The magnetization curve of the spin-(½, 3/2, ½) Heisenberg trimerized chain

Each cell n ∈ ℤ has spins aₙ, bₙ and cₙ of lengths ½, 3/2 and ½ (ħ = 1), and

H = H₀ − h Sᶻ_total, with H₀ = Σₙ [aₙ·bₙ + bₙ·cₙ − 0.5 cₙ·aₙ₊₁].

Bound M, the ground state's Sᶻ per cell, for h ≥ 0.

Bounds on energies, M and h are rounded outwards (lower ones down, upper ones up). Widths come from the printed bounds.

Let e(h) be the ground-state energy per cell. At h = 1.2, the translates of

K = 0.35 a₁·b₁ + 0.65 a₂·b₂ + 0.65 b₁·c₁ + 0.35 b₂·c₂ − 0.5 c₁·a₂ − 0.58 aᶻ₁ − 0.62 aᶻ₂ − 0.6 bᶻ₁ − 0.6 bᶻ₂ − 0.62 cᶻ₁ − 0.58 cᶻ₂

add up to H. The lowest sectors of K begin at −2.535 for total Sᶻ = 0 (52 states), −3.1349 for 1 (46), −3.1340 for 2 (32) and −3.077 for 3 (17). So e(1.2) ≥ −3.1349.

Below, L ≤ e comes in the same way from clusters of up to eight spins, with the best added operator that cancels between translates. These are separate certificates, which are not printed, and L(1.2) = −3.12905 improves on the bound from K. A matrix-product state with ⟨H₀⟩ ≤ ε and magnetization m (both rounded safely) gives e ≤ U = ε − hm, rounded up. Reversing all spins shows that M ≥ 0 for h > 0. A ground state at h is a trial state at h′, so (h′ − h)M ≤ U(h) − L(h′), and the best h′ on each side gives the last column. A cluster certificate proves M = 2.5 for h > 2.501.

h | ε | m | U | L | proved M
0 | −2.52868 | 0.5 | −2.52868 | −2.52947 | within ±0.51
0.2 | −2.52868 | 0.5 | −2.62868 | −2.62898 | 0.4960 to 0.5004
0.4 | −2.52868 | 0.5 | −2.72868 | −2.72896 | 0.4985 to 0.5005
0.6 | −2.52868 | 0.5 | −2.82868 | −2.82895 | 0.4992 to 0.5007
0.8 | −2.52868 | 0.5 | −2.92868 | −2.92897 | 0.4995 to 0.5010
1 | −2.52868 | 0.5 | −3.02868 | −3.029 | 0.4996 to 0.5019
1.2 | −2.52868 | 0.5 | −3.12868 | −3.12905 | 0.499 to 0.550
1.4 | −2.2401 | 0.7088 | −3.2324 | −3.2386 | 0.51 to 1.07
1.6 | −1.2202 | 1.3881 | −3.4411 | −3.4448 | 1.01 to 1.51
1.8 | −1.0404 | 1.5 | −3.7404 | −3.7426 | 1.478 to 1.504
2 | −1.0404 | 1.5 | −4.0404 | −4.0421 | 1.489 to 1.508
2.2 | −1.0404 | 1.5 | −4.3404 | −4.342 | 1.49 to 1.64
2.4 | −0.0484 | 1.9218 | −4.6607 | −4.6677 | 1.59 to 2.33
2.6 | 1.375 | 2.5 | −5.125 | −5.125 | 2.5

The trial energy −2.52868 − 0.5h exceeds L(0) by at most 0.00079 and L(1.2) by at most 0.00037, so 0.5 − 0.00079/h ≤ M ≤ 0.5 + 0.00037/(1.2 − h) in between. For 0.3 ≤ h ≤ 0.9, this keeps M within 0.4973 to 0.5013, where 1/2 is 1/5 of saturation. The trial state at h = 0 has, averaged over n, ⟨aᶻₙ⟩ = −0.195, ⟨bᶻₙ⟩ = 0.890, ⟨cᶻₙ⟩ = −0.195, ⟨aₙ·bₙ⟩ = −1.243, ⟨bₙ·cₙ⟩ = −1.243 and ⟨cₙ·aₙ₊₁⟩ = 0.084.

The trial energy −1.0404 − 1.5h exceeds L(1.6) by at most 0.0044 and L(2.2) by at most 0.0016, so 1.5 − 0.0044/(h − 1.6) ≤ M ≤ 1.5 + 0.0016/(2.2 − h) in between. For 1.9 ≤ h ≤ 2.1, this keeps M within 1.485 to 1.516, where 3/2 is 3/5 of saturation. The trial state at h = 1.8 has, averaged over n, ⟨aᶻₙ⟩ = 0.205, ⟨bᶻₙ⟩ = 1.090, ⟨cᶻₙ⟩ = 0.205, ⟨aₙ·bₙ⟩ = −0.491, ⟨bₙ·cₙ⟩ = −0.491 and ⟨cₙ·aₙ₊₁⟩ = 0.115.

At h = 0.6, the rows 0.2 and 1.2 give (−2.62898 + 2.82868)/0.4 ≤ M ≤ (−2.82868 + 3.12905)/0.6. That interval depends on the cluster (a run of sites in the order a₁, b₁, c₁, a₂, …) as follows.

best of up to three clusters of each length, by the sum of both L | L(0.2) | L(1.2) | M(0.6) | width, as a part of saturation | time
a₁…a₂ | −2.655 | −3.149 | 0.434 to 0.534 | 4.0% | 0.07 s
a₁…b₂ | −2.6318 | −3.1385 | 0.492 to 0.517 | 1.0% | 0.2 s
b₁…a₃ | −2.6317 | −3.1321 | 0.492 to 0.506 | 0.56% | 0.5 s
a₁…a₃ | −2.62933 | −3.12929 | 0.4983 to 0.5011 | 0.11% | 1 s
first table (up to 8 spins) | −2.62898 | −3.12905 | 0.4992 to 0.5007 | 0.060% | 5 s

The rounded table can't prove an exactly flat plateau, but it limits how wide one can be. A state of magnetization M has ⟨H₀⟩ ≥ L + hM for every row of the first table. To be a ground state it must lie at or below every trial energy, which is possible only between the fields listed here for chosen values of M.

M | ⟨H₀⟩ ≥ | lowest h | highest h
1/2 | −2.52895 | 0 | (−2.2401 + 2.52895)/(0.7088 − 0.5) ≤ 1.39
3/2 | −1.042 | (−1.042 + 1.2202)/(1.5 − 1.3881) ≥ 1.59 | (−0.0484 + 1.042)/(1.9218 − 1.5) ≤ 2.36